Density-matrix bounds for performic acid (HOOCHO) as the O1–O2 bond stretches, (8e, 8o)

The model geometry is planar Cs, with these bond lengths in Å: O1–O2 1.40; C–O2 1.32; C–O3 1.20; O1–H1 0.99; C–H2 1.10. Angles: O1–O2–C 113°, O3–C–O2 125°, H2–C–O2 108°, H1–O1–O2 103°. Dihedrals: O1–O2–C–O3 0°, H1–O1–O2–C 0°. From there O1–O2 is set to r = 1.2, 1.4, 1.7, 2, 2.4, 2.8 and 3.5 Å, the pieces moving rigidly. At each point H is the Coulomb Hamiltonian of 8 electrons in the 8 natural orbitals of a ¹A′ CASSCF/cc-pVDZ solution, with 12 inner orbitals (10 a′, 2 a″) kept full. This finite model is defined by its integrals in double precision, and its lower bounds say nothing about the continuum.

Orbitals at 1.4 Å (Cs labels; main atomic weights):
1 (a′): σ(C–O2); O2 2p 58%, C 2p 20%
2 (a′): σ(O1–H1); O1 2p 62%, H1 1s 26%
3 (a′): σ(O1–O2); O2 2p 49%, O1 2p 46%
4 (a″): π(C–O3); O3 2p 70%, C 2p 25%
5 (a″): π*(C–O); C 2p 59%, O3 2p 28%
6 (a′): σ*(O1–O2); O1 2p 45%, O2 2p 38%
7 (a′): σ*(O1–H1); H1 1s 59%, O1 2p 22%
8 (a′): σ*(C–O2); C 2p 31%, C 2s 21%, O2 2p 21%, non-valence 14%

E(r) is H's lowest singlet eigenvalue, in millihartree (mEh) from −263.533 hartree. The correlation energy will mean its depth below the restricted Hartree–Fock solution of H that is reached from Φ, the closed-shell determinant of these orbitals with most weight in that state. How do the lower bounds hold up along this path, and do MP2 or coupled cluster fall below them?

Energy bounds are rounded outwards (lower ones down, upper ones up), and MP2, CCSD and CCSD(T) energies towards E. The bounds' gaps, and the percentages that follow, come from the printed numbers.

⟨H⟩ is linear in the one- and two-electron density matrices (the moments), so its minimum under conditions that every state obeys is a lower bound, here certified in interval arithmetic. The minimizing moments are called the optimum. With annihilators a, occupations n = a†a and their total N, ⟨B†B⟩ ≥ 0 for any linear combination B of monomials aa (D), a†a† (Q) or a†a (G). For aaa (T1) or a†aa (T2), the three-electron terms cancel in ⟨B†B + BB†⟩ ≥ 0. The moments are spin-invariant, and obey the sum rules ⟨X(N − 8)⟩ = ⟨XS_z⟩ = 0 for X = 1 or a†a.

Full CI gives the trial state Ψ (¹A′), which is numerically exact, so the gaps below are the lower bounds' own slack.
r | natural occupations | weight of Φ | correlation energy | E ≤
1.2 Å | 1.98 1.98 1.98 1.95 0.05 0.02 0.02 0.02 | 0.94 | 107 | −68.878
1.4 Å | 1.98 1.98 1.95 1.95 0.05 0.05 0.02 0.02 | 0.93 | 124 | −124.086
1.7 Å | 1.98 1.98 1.94 1.84 0.16 0.06 0.02 0.02 | 0.88 | 158 | −113.617
2 Å | 1.98 1.97 1.94 1.63 0.37 0.06 0.03 0.02 | 0.78 | 207 | −91.967
2.4 Å | 1.98 1.97 1.94 1.34 0.66 0.06 0.03 0.02 | 0.64 | 276 | −78.037
2.8 Å | 1.98 1.97 1.94 1.16 0.84 0.06 0.03 0.02 | 0.55 | 329 | −73.573
3.5 Å | 1.98 1.97 1.94 1.04 0.96 0.06 0.03 0.02 | 0.49 | 380 | −71.267

Lower bounds, with each gap as a share of the correlation energy:
r | DQ | DQG | DQG+T1 | DQG+T1+T2
1.2 Å | −627 (522%) | −74.70 (5.4%) | −70.295 (1.3%) | −69.043 (0.15%)
1.4 Å | −1077 (768%) | −130.37 (5.1%) | −125.932 (1.5%) | −124.349 (0.21%)
1.7 Å | −1370 (795%) | −121.06 (4.7%) | −116.20 (1.6%) | −113.914 (0.19%)
2 Å | −1501 (681%) | −99.49 (3.6%) | −94.49 (1.2%) | −92.169 (0.098%)
2.4 Å | −1606 (554%) | −84.14 (2.2%) | −79.235 (0.43%) | −78.118 (0.029%)
2.8 Å | −1692 (492%) | −78.21 (1.4%) | −74.163 (0.18%) | −73.609 (0.011%)
3.5 Å | −1821 (460%) | −74.72 (0.91%) | −71.507 (0.063%) | −71.281 (0.0037%)
mean seconds | 0.2 | 0.4 | 0.8 | 6.1

Next is the DQG optimum, uncertified. An eigenvalue is the least value of a condition's mean square over B with coefficients of norm 1 (– if above −10⁻⁵).
r | DQG gap | largest difference from Ψ's occupations | T1 eigenvalue | T2 eigenvalue | gap closed by T1
1.2 Å | 5.822 | 0.0025 | −0.0086 | −0.020 | 76%
1.4 Å | 6.284 | 0.0028 | −0.0098 | −0.023 | 71%
1.7 Å | 7.443 | 0.0053 | −0.011 | −0.025 | 65%
2 Å | 7.523 | 0.0053 | −0.012 | −0.026 | 66%
2.4 Å | 6.103 | 0.018 | −0.012 | −0.025 | 80%
2.8 Å | 4.637 | 0.029 | −0.0089 | −0.021 | 87%
3.5 Å | 3.453 | 0.019 | −0.0078 | −0.012 | 93%

At 1.4 Å, Ψ has the leading weights |22220000⟩ 0.929, |22202000⟩ 0.026, |22020200⟩ 0.021 (digits are occupations of that point's natural orbitals, in order). The DQG optimum violates T1, for example on orbitals 4 [π(C–O3)], 5 [π*(C–O)] and 7 [σ*(O1–H1)]. Take B₁ = a₇↑a₅↓a₅↑ and B₂ = a₇↑a₄↓a₄↑ (braces are anticommutators).
rounded mean of | Ψ | DQG
{B₁†, B₁} = n₅↑n₅↓n₇↑ + (1−n₅↑)(1−n₅↓)(1−n₇↑) = 1 − n₅↑ − n₅↓ − n₇↑ + n₅↑n₅↓ + n₅↑n₇↑ + n₅↓n₇↑ | 0.962 | 0.980
{B₂†, B₂} = n₄↑n₄↓n₇↑ + (1−n₄↑)(1−n₄↓)(1−n₇↑) | 0.038 | 0.019
{B₁†, B₂} = [n₇↑ + (1−n₇↑)]a†₅↑a†₅↓a₄↓a₄↑ = a†₅↑a†₅↓a₄↓a₄↑ | −0.162 | −0.163
In the last column the cross term's size exceeds the Cauchy–Schwarz limit √(0.980×0.019) = 0.136. For B = B₁ + 5B₂, ⟨B†B + BB†⟩ = 0.980 + 25×0.019 − 10×0.163 = −0.175, against 0.292 in Ψ. Alone, this 2×2 block gives E ≥ −130.33, closing 0.6% of the gap.

That optimum also violates T2, for example on orbitals 2 [σ(O1–H1)], 4 [π(C–O3)] and 5 [π*(C–O)]. Take B₁ = a†₂↓a₅↓a₅↑ and B₂ = a†₂↓a₄↓a₄↑.
rounded mean of | Ψ | DQG
{B₁†, B₁} = (1−n₂↓)n₅↑n₅↓ + n₂↓(1−n₅↑)(1−n₅↓) = n₂↓ − n₂↓n₅↑ − n₂↓n₅↓ + n₅↑n₅↓ | 0.962 | 0.980
{B₂†, B₂} = (1−n₂↓)n₄↑n₄↓ + n₂↓(1−n₄↑)(1−n₄↓) | 0.038 | 0.019
{B₁†, B₂} = [(1−n₂↓) + n₂↓]a†₅↑a†₅↓a₄↓a₄↑ = a†₅↑a†₅↓a₄↓a₄↑ | −0.162 | −0.163
In the last column the cross term's size exceeds the Cauchy–Schwarz limit √(0.980×0.019) = 0.136. For B = B₁ + 5B₂, ⟨B†B + BB†⟩ = 0.980 + 25×0.019 − 10×0.163 = −0.175, against 0.292 in Ψ. Alone, this 2×2 block gives E ≥ −130.33, closing 0.6% of the gap.

At 2 Å, where the DQG gap is largest in mEh, Ψ has the leading weights |22220000⟩ 0.775, |22202000⟩ 0.172, |22020200⟩ 0.023. The DQG optimum violates T1, for example on orbitals 3 [π(C–O3)], 6 [π*(C–O)] and 7 [σ*(O1–H1)]. Take B₁ = a₇↑a₆↓a₆↑ and B₂ = a₇↑a₃↓a₃↑.
rounded mean of | Ψ | DQG
{B₁†, B₁} = n₆↑n₆↓n₇↑ + (1−n₆↑)(1−n₆↓)(1−n₇↑) = 1 − n₆↑ − n₆↓ − n₇↑ + n₆↑n₆↓ + n₆↑n₇↑ + n₆↓n₇↑ | 0.959 | 0.982
{B₂†, B₂} = n₃↑n₃↓n₇↑ + (1−n₃↑)(1−n₃↓)(1−n₇↑) | 0.041 | 0.017
{B₁†, B₂} = [n₇↑ + (1−n₇↑)]a†₆↑a†₆↓a₃↓a₃↑ = a†₆↑a†₆↓a₃↓a₃↑ | −0.167 | −0.168
In the last column the cross term's size exceeds the Cauchy–Schwarz limit √(0.982×0.017) = 0.129. For B = B₁ + 5B₂, ⟨B†B + BB†⟩ = 0.982 + 25×0.017 − 10×0.168 = −0.273, against 0.314 in Ψ. Alone, this 2×2 block gives E ≥ −99.47, closing 0.3% of the gap.

That optimum also violates T2, for example on orbitals 3 [π(C–O3)], 6 [π*(C–O)] and 7 [σ*(O1–H1)]. Take B₁ = a†₃↓a₇↓a₆↑ and B₂ = a†₆↓a₇↓a₃↑.
rounded mean of | Ψ | DQG
{B₁†, B₁} = (1−n₃↓)n₆↑n₇↓ + n₃↓(1−n₆↑)(1−n₇↓) = n₃↓ − n₃↓n₆↑ − n₃↓n₇↓ + n₆↑n₇↓ | 0.959 | 0.981
{B₂†, B₂} = n₃↑(1−n₆↓)n₇↓ + (1−n₃↑)n₆↓(1−n₇↓) | 0.041 | 0.017
{B₁†, B₂} = −[n₇↓ + (1−n₇↓)]a†₆↑a†₆↓a₃↓a₃↑ = −a†₆↑a†₆↓a₃↓a₃↑ | 0.167 | 0.168
In the last column the cross term's size exceeds the Cauchy–Schwarz limit √(0.981×0.017) = 0.129. For B = B₁ − 5B₂, ⟨B†B + BB†⟩ = 0.981 + 25×0.017 − 10×0.168 = −0.274, against 0.314 in Ψ. Alone, this 2×2 block gives E ≥ −99.47, closing 0.3% of the gap.

At 3.5 Å, Ψ has the leading weights |22220000⟩ 0.493, |22202000⟩ 0.456, |22020200⟩ 0.015. The DQG optimum violates T1, for example on orbitals 3 [π(C–O3)], 4 [σ(O1–O2)] and 6 [π*(C–O3)]. For B = a₆↑a₄↑a₃↑, {B†, B} = n₃↑n₄↑n₆↑ + (1−n₃↑)(1−n₄↑)(1−n₆↑) = 1 − n₃↑ − n₄↑ − n₆↑ + n₃↑n₄↑ + n₃↑n₆↑ + n₄↑n₆↑ has the rounded mean 0.0000 in Ψ, but −0.0016 in that optimum. Alone, this inequality gains next to nothing.

MP2, CCSD (iterated from the CISD amplitudes) and CCSD(T) are floating-point values for the same H, on the restricted Hartree–Fock solution that Φ relaxes to. A value below a lower bound is marked with the first rung that shows it. Unmarked values lie above E.
r | HOMO–LUMO gap (hartree) | MP2 | CCSD | CCSD(T)
1.2 Å | 0.86 | −39.9 | −68.62 | −68.758
1.4 Å | 0.85 | −90.0 | −123.59 | −123.84
1.7 Å | 0.66 | −66.8 | −112.51 | −113.08
2 Å | 0.48 | −25.9 | −90.42 | −91.54
2.4 Å | 0.32 | 4.4 | −76.89 | −78.81 < DQG+T1+T2
2.8 Å | 0.24 | −2.4 | −73.10 | −75.7 < DQG+T1
3.5 Å | 0.17 | −71.75 < DQG+T1 | −71.405 < DQG+T1+T2 | −74.8 < DQG
CCSD(T) is below this H's exact energy at 2.4 Å, 2.8 Å and 3.5 Å, at 3.5 Å by at least −71.281 − (−74.8) = 3.519 mEh (0.93% of the correlation energy). MP2 is below this H's exact energy at 3.5 Å, by at least −71.281 − (−71.75) = 0.469 mEh (0.12% of the correlation energy). CCSD is below this H's exact energy at 3.5 Å, by at least −71.281 − (−71.405) = 0.124 mEh (0.033% of the correlation energy).

One point's lower bound and another's upper bound enclose E(3.5 Å) − E(1.4 Å), which the trial energies put at 52.819.
conditions | at least | at most | width over that
DQG | −74.72 − (−124.086) = 49.366 | −71.267 − (−130.37) = 59.103 | 18%
DQG+T1 | −71.507 − (−124.086) = 52.579 | −71.267 − (−125.932) = 54.665 | 3.9%
DQG+T1+T2 | −71.281 − (−124.086) = 52.805 | −71.267 − (−124.349) = 53.082 | 0.52%
DQG proves that 1.4 Å is the lowest of these points in this orbital space, whereas DQ cannot rule out 1.2 Å, 1.7 Å, 2 Å, 2.4 Å, 2.8 Å or 3.5 Å.